Bosons at fillings 1/2, 3/2 and 6 of the lowest Landau level, with V₀ = 1, V₄ = 0.1 and V₆ = 0.1

Spinless bosons on the infinite plane are confined to the lowest Landau level, with ν particles per flux quantum. A pair with relative angular momentum m costs Vₘ, with V₀ = 1, V₄ = 0.1 and V₆ = 0.1, and all others zero. We bound e, the least energy per particle, in this projected model.

Bounds are rounded outwards: lower ones down, and upper ones (the trial states' energies) up. Gaps and percentages come from the printed numbers.

The guiding centres Rⱼ have a structure factor s = ⟨|Σⱼ exp(ik·Rⱼ)|²⟩/N ≥ 0, averaged over angles and without the mean density's peak. Write x = k² and [f] = ∫s f exp(−x/2) dx. A particle has on average aₘ = 2ν − 2(−1)ᵐ + [Lₘ] ≥ 0 partners of relative angular momentum m, with Laguerre's Lₘ(x). The statistics make aₘ = 0 for odd m. With U = L₀ + 0.1L₄ + 0.1L₆ = 6/5 − x + (21/20)x² − (2/5)x³ + (1/15)x⁴ − (1/200)x⁵ + (1/7200)x⁶, e = ½ΣVₘaₘ = 1.2ν − 1.2 + [U]/2. Since s ≥ 0, any W ≤ U has [W] ≤ [U]. A certificate is a W whose moment the constraints bound from below. Interval arithmetic proves each inequality for all x > 0.

ν = 1/2. No short certificate was found that gains much.

ν = 3/2.
W = −0.06L₁ − 0.04L₃ − 0.06L₅ + 0.03L₆ = −0.13 + 0.3x − 0.27x²/2 + 0.04x³/6 + 0.15x⁴/24 − 0.12x⁵/120 + 0.03x⁶/720 ≤ U

x | 0.5 | 1 | 2 | 4 | 6.5 | 10 | 13.8
U | 0.917 | 0.912 | 1.116 | 0.916 | 0.677 | 1.756 | 10.78
W | −0.013 | 0.047 | 0.054 | 0.083 | 0.643 | 0.203 | 9.784

So [W] = 0.38 + 0.26ν + 0.03a₆, and e ≥ 0.6 + 0.385 = 0.985.

ν = 6.
W = −0.07L₁ − 0.02L₃ − 0.06L₅ + 0.01L₆ = −0.14 + 0.37x − 0.51x²/2 + 0.42x³/6 − 0.15x⁴/24 + 0.01x⁶/720 ≤ U

x | 0.5 | 1 | 2 | 4 | 6.2 | 13.3
U | 0.917 | 0.912 | 1.116 | 0.916 | 0.622 | 6.531
W | −0.010 | 0.039 | 0.041 | 0.197 | 0.588 | 5.669

So [W] = 0.32 + 0.28ν + 0.01a₆, and e ≥ 6 + 1 = 7.

From above, a condensate with one vortex in each cell of area 2π has e = νΣU(G²) exp(−G²/2), over all reciprocal vectors. The triangular lattice's first shells, of six each, have G² = 4π/√3 times 1, 3 and 4, where U = 0.9166, 1657 and 18410. The table sums all shells, unrounded. Laughlin's 1/p state has aₘ = 0 for m < p, so its energy is at most the largest that the constraints then allow.

State | ν = 1/2 | ν = 3/2 | ν = 6
triangular vortex lattice | 0.795 | 2.39 | 9.53
square vortex lattice | 0.728 | 2.19 | 8.74
Laughlin fluid | 0.337 (1/2) | – | –
domains of Laughlin's 1/2 and a vortex lattice | – | 2.40 (lattice at ν = 7/4) | –

Optimized lower bounds follow, first from the pair constraints up to a given m, and last with one group of them left out.

Constraints | ν = 1/2 | ν = 3/2 | ν = 6 | Time
m ≤ 6 | 0 | 1.01 | 7.07 | 0.03 s
m ≤ 7 | 0 | 1.01 | 7.07 | 0.03 s
m ≤ 11 | 0 | 1.17 | 7.55 | 0.05 s
m ≤ 15 | 0 | 1.19 | 7.57 | 0.07 s
m ≤ 19 | 0 | 1.20 | 7.61 | 0.07 s
m ≤ 19 without the statistics' zeros | 0 | 0.59 | 5.99 | –
m ≤ 19 without aₘ ≥ 0 | −0.264 | 1.16 | 7.57 | –

With gaps relative to the best trial energy:
At ν = 1/2, 0 ≤ e ≤ 0.337 (100%); these constraints give only the trivial lower bound.
At ν = 3/2, 1.20 ≤ e ≤ 2.19 (45%).
At ν = 6, 7.61 ≤ e ≤ 8.74 (13%).

The first amplitudes at the relaxations' optima are uncertified, and 0 means under 0.0005. They're left out for ν = 1/2.

m | 0 | 2 | 4 | 6
ν = 3/2: aₘ with pair constraints | 1.98 | 9.42 | 4.28 | 0
in the best trial state | 3.54 | 8.48 | 3.38 | 4.86
ν = 6: aₘ with pair constraints | 12.83 | 32.64 | 22.63 | 1.32
in the best trial state | 14.16 | 33.92 | 13.54 | 19.45